8 + 6 unequal charges on the sphere S² with the Coulomb repulsion 1/r

14 classical particles lie on the unit sphere in ℝ³: 8 of kind A with charge q = 1 and 6 of kind B with charge q = 6. A pair at chord distance r has the energy qq′ times 1/r. Enclose the lowest total energy E₀.

Bounds are rounded outwards (lower ones down, upper ones up). Unless stated otherwise, gaps come from the printed bounds, and shares of the gap are rounded so that they add up.

With t = x·y = 1 − r²/2, two unit charges have f(t) = 1/(2 − 2t)^(1/2). The zonal polynomials of S² are P₁ = t, P₂ = (3t² − 1)/2, P₃ = (5t³ − 3t)/2, P₄ = (35t⁴ − 30t² + 3)/8, … By the addition theorem, Σ_ij z_i z_j P_k(t_ij) ≥ 0 for any weights z.

First take z = q. Then any h = Σ c_k P_k ≤ f with c₁, c₂, … ≥ 0 gives E₀ ≥ [1936c₀ − 224h(1)]/2, as Σq = 44 and Σq² = 224. That is the Delsarte–Yudin problem for M = 121/14 ≈ 8.643 equal particles. If their low multipoles vanished, a particle's partners would have Σ t^j = M⟨t^j⟩ − 1, with the uniform average ⟨t^j⟩, that is −1, 1.881, −1, 0.7286, … The best h of degree m touches f at the nodes t of their Gauss or Radau rule, with weights w, and proves 112 Σ w f. The table uses the unrounded t and w.
m | t (w) | f(t) | lower bound
1 | −0.131 (7.64) | 0.6649 | 569.1
2 | −1 (1.78), 0.133 (5.87) | 0.5000, 0.7592 | 598.2
3 | −0.701 (3.16), 0.271 (4.49) | 0.5421, 0.8279 | 607.65

A single h touches f at the same t for all pairs, whatever their charges. Instead give pairs of the kinds a and b their own h_ab = c_ab + Σ G_k[a, b] P_k ≤ f. If the matrices G_k are positive semidefinite, each multipole term T_k = ½ Σ_ij q_i q_j G_k[a_i, a_j] P_k(t_ij) is nonnegative, and E is a constant plus Σ_pairs qq′(f − h_ab) + Σ T_k. A certificate of degree 4, checked in interval arithmetic, is
h_AA = 0.84679 + 0.6528 P₁ + 0.4664 P₂ + 0.3307 P₃ + 0.1703 P₄
h_AB = 0.83421 + 0.5342 P₁ + 0.2938 P₂ + 0.1279 P₃ + 0.0312 P₄
h_BB = 0.79697 + 0.4372 P₁ + 0.1851 P₂ + 0.0511 P₃ + 0.0058 P₄
The G_k pass an exact positivity test, with determinants 3.5×10⁻⁵, 1.2×10⁻⁵, 0.00054, 1.4×10⁻⁵. The constant is qq′c_ab for each pair, less ½q² Σ_k G_k[a, a] for each particle:
E₀ ≥ 28 × 0.84679 + 288 × 0.83421 + 540 × 0.79697 − 4 × 1.6202 − 108 × 0.6792 = 614.492.

Semidefinite programs give the best certificates. The middle columns are the dual optimum's nearest shell with at least 0.05 partners, as t (partners), and are uncertified.
degree | A around A | A around B | B around B | lower bound | seconds
1 | 0.07 (7) | −0.05 (8) | −0.184 (5) | 570.2 | 0.05
2 | 0.423 (6.5) | 0.254 (5.7) | 0.04 (4.01) | 600.5 | 0.07
4 | 0.758 (3.14) | 0.468 (3.91) | 0.115 (3.43) | 614.52 | 0.1
5 | 0.784 (2.4) | 0.488 (3.95) | 0.108 (3.42) | 615.18 | 0.1
6 | 0.802 (1.18) | 0.515 (4.21) | 0.111 (3.08) | 615.840 | 0.2
10 | 0.797 (0.87) | 0.535 (4.07) | 0.128 (2.7) | 616.305 | 0.4
18 | 0.797 (0.86) | 0.536 (4.07) | 0.127 (2.71) | 616.307 | 0.7

The best of 800 numerical descents (point group C1) has its nearest pairs in these ranges (up to four in a row).
pairs | t (partners) | energy of all such pairs
A around A | 0.84 to 0.81 (0.75), 0.74 to 0.7 (0.5), 0.51 (0.25), 0.21 (0.25) | 22.5165
A around B | 0.59 to 0.5 (3.5), 0.39 (0.33), 0.09 (0.17), −0.03 to −0.09 (0.5) | 230.9672
B around B | 0.19 to 0.07 (2.67), −0.21 (0.33), −0.28 (0.33), −0.42 to −0.43 (0.67) | 363.1880
So 616.307 ≤ E₀ ≤ 616.672. Relative to the correlation energy (the 239.3 saved over random positions), the gap is 3.8% with a single h of degree 3, and with matrices 19% at degree 1, 6.8% at 2, 0.90% at 4, 0.62% at 5, 0.35% at 6, 0.15% at 10 and 0.15% at 18.

From unrounded values, the last gap comes from f − h on AB pairs (22%), T₇ (13%), f − h on BB pairs (11%), f − h on AA pairs (9%) and other terms, each no larger (45% in all). In the degree-18 certificate, the top eigenvectors of G₁, G₂, …, times the charges, weight a B 4.68, 3.47, 2.15, 0.84, −0.32, −1.19, −1.6, −1.18 times as much as an A, against the charge ratio 6.